A particle in a polyomino of 14 squares

· A B C D
E F G H I
J K · · L
M N · · ·

A to N are unit squares. Bound the lowest eigenvalue λ of the continuum −∇² in the lettered region, with ψ = 0 on its walls. How is the kinetic energy shared between the directions?

Bounds, including the ranges in percent, are rounded outwards (lower ones down, upper ones up). Gaps and those ranges come from the printed bounds.

Enlarging the region lowers λ, so the enclosing 5×4 box gives λ ≥ π²(1/25 + 1/16) ≥ 1.011. Rounding it into a disc of the same area 14 also lowers it (Faber–Krahn), so λ ≥ 2.4048²π/14 ≥ 1.297. Along a wall-to-wall chord of length ℓ, the kinetic energy is at least π²/ℓ² per unit probability. Summed over the axis-parallel chords through a point, 1/ℓ² is 1/25 + 1/16 = 41/400 in F; 1/16 + 1/16 = 1/8 in A; 1/25 + 1/9 = 34/225 in E and I; 1/16 + 1/9 = 25/144 in D; 1/25 + 1/4 = 29/100 in G and H; 1/16 + 1/4 = 5/16 in B, C, K and N; and no less in J, L and M. So λ ≥ 41π²/400 ≥ 1.011.

The inscribed 4×2 rectangle ABCDFGHI gives λ ≤ 5π²/16 ≤ 3.085. A better trial state mixes the normalized ground states of two rectangles, each extended by zero: u₁ on ABCDFGHI (4×2, level 3.085) and u₂ on EFJKMN (2×3, level 3.565). Where they overlap, (∫uᵢuⱼ, ∫∇uᵢ·∇uⱼ) is (0.0231, −0.170) for u₁u₂. These are rounded to the safe side, and ψ = 5u₁ + 2u₂ has ∫ψ² ≥ 29.462 and ∫|∇ψ|² ≤ 87.985, so λ ≤ 2.987.

Hersch's method gives each shared edge its own number p, and adds p∫ψ² over that edge to the energy on one side and −p∫ψ² on the other, which changes nothing in total. Each square then separates into intervals with these Robin coefficients at their ends (∞ at walls), and λ is at least the lowest square's level. The table gives each interval's two coefficients and its ground state, with rounded constants and coordinates measured within the square, and adds up the exact levels, each rounded down.

square | x ends: ground state | y ends: ground state | level ≥
A | (∞, −0.2): sin(1.43x) | (−0.8, ∞): sin(0.759(1−y)) | 2.050 + 0.576 = 2.626
B | (0.2, 0.3): cos(0.691x − 0.28) | (−0.2, ∞): sin(1.43(1−y)) | 0.477 + 2.050 = 2.527
C | (−0.3, 0.9): sin(0.524(1−x) + 0.53) | (−0.1, ∞): sin(1.50(1−y)) | 0.274 + 2.263 = 2.537
D | (−0.9, ∞): sin(0.542(1−x)) | (−0.1, ∞): sin(1.50(1−y)) | 0.294 + 2.263 = 2.557
E | (∞, −0.9): sin(0.542x) | (0, ∞): cos(πy/2) | 0.294 + 2.467 = 2.761
F | (0.9, 0.5): cos(1.11x − 0.68) | (0.7, 0.8): cos(1.15y − 0.55) | 1.225 + 1.328 = 2.553
G | (−0.5, 0.4): cosh(0.557(1−x) + 0.90) | (∞, 0.2): sin(1.69y) | −0.311 + 2.851 = 2.540
H | (−0.4, 0.6): sinh(0.194(1−x) + 0.33) | (∞, 0.1): sin(1.63y) | −0.038 + 2.663 = 2.625
I | (−0.6, ∞): sin(1.05(1−x)) | (2.7, 0.1): sin(1.23y + 0.43) | 1.108 + 1.502 = 2.610
J | (∞, −0.3): sin(1.35x) | (1, 0): cos(0.860(1−y)) | 1.829 + 0.740 = 2.569
K | (0.3, ∞): sin(1.74(1−x)) | (0.9, −0.7): sinh(0.635y + 0.88) | 3.032 − 0.404 = 2.628
L | (∞, ∞): sin(πx) | (∞, −2.7): sinh(2.67y) | 9.869 − 7.153 = 2.716
M | (∞, 0.1): sin(1.63x) | (∞, −1): y | 2.663
N | (−0.1, ∞): sin(1.50(1−x)) | (∞, −0.9): sin(0.542y) | 2.263 + 0.294 = 2.557

Hence λ ≥ 2.527, set by B. Subdividing tightens this. Each row below uses the optimal p on its grid for the lower bound, and Rayleigh–Ritz with piecewise biquadratic functions for the upper one. Graded parts grow as 1:3:5:… from both ends.

parts per side | numbers p | functions | lower | upper | gap/upper | time
1 | 18 | 37 | 2.581 | 2.862 | 9.8% | 9 ms
2 equal | 92 | 185 | 2.709 | 2.836 | 4.5% | 20 ms
4 equal | 408 | 817 | 2.773 | 2.827 | 1.9% | 40 ms
8 equal | 1712 | 3425 | 2.801 | 2.824 | 0.81% | 0.2 s
8 graded | 1712 | 3425 | 2.808 | 2.823 | 0.53% | 0.2 s
16 graded | 7008 | 14017 | 2.8180 | 2.8217 | 0.13% | 0.7 s

The certificate's 2.527 closes 81% of the gap between Faber–Krahn's 1.297 and the upper bound 2.8217.

Let T be the ground state's kinetic energy along the x axis. Multiplying that term by t is the same as dividing lengths along the axis by √t, and the new level is at most 2.8217 + (t − 1)T.

t | lower | upper | hence
0.25 | 1.5006 | 1.5040 | T ≤ 1.77
0.64 | 2.3410 | 2.3473 | T ≤ 1.34
0.81 | 2.6079 | 2.6148 | T ≤ 1.13
1.21 | 2.9841 | 2.9898 | T ≥ 0.773
1.44 | 3.1405 | 3.1457 | T ≥ 0.724
4 | 4.5957 | 4.6020 | T ≥ 0.591

With 2.8180 ≤ λ ≤ 2.8217, T is 27% to 41% of λ along x (the best trial state has 32.2%).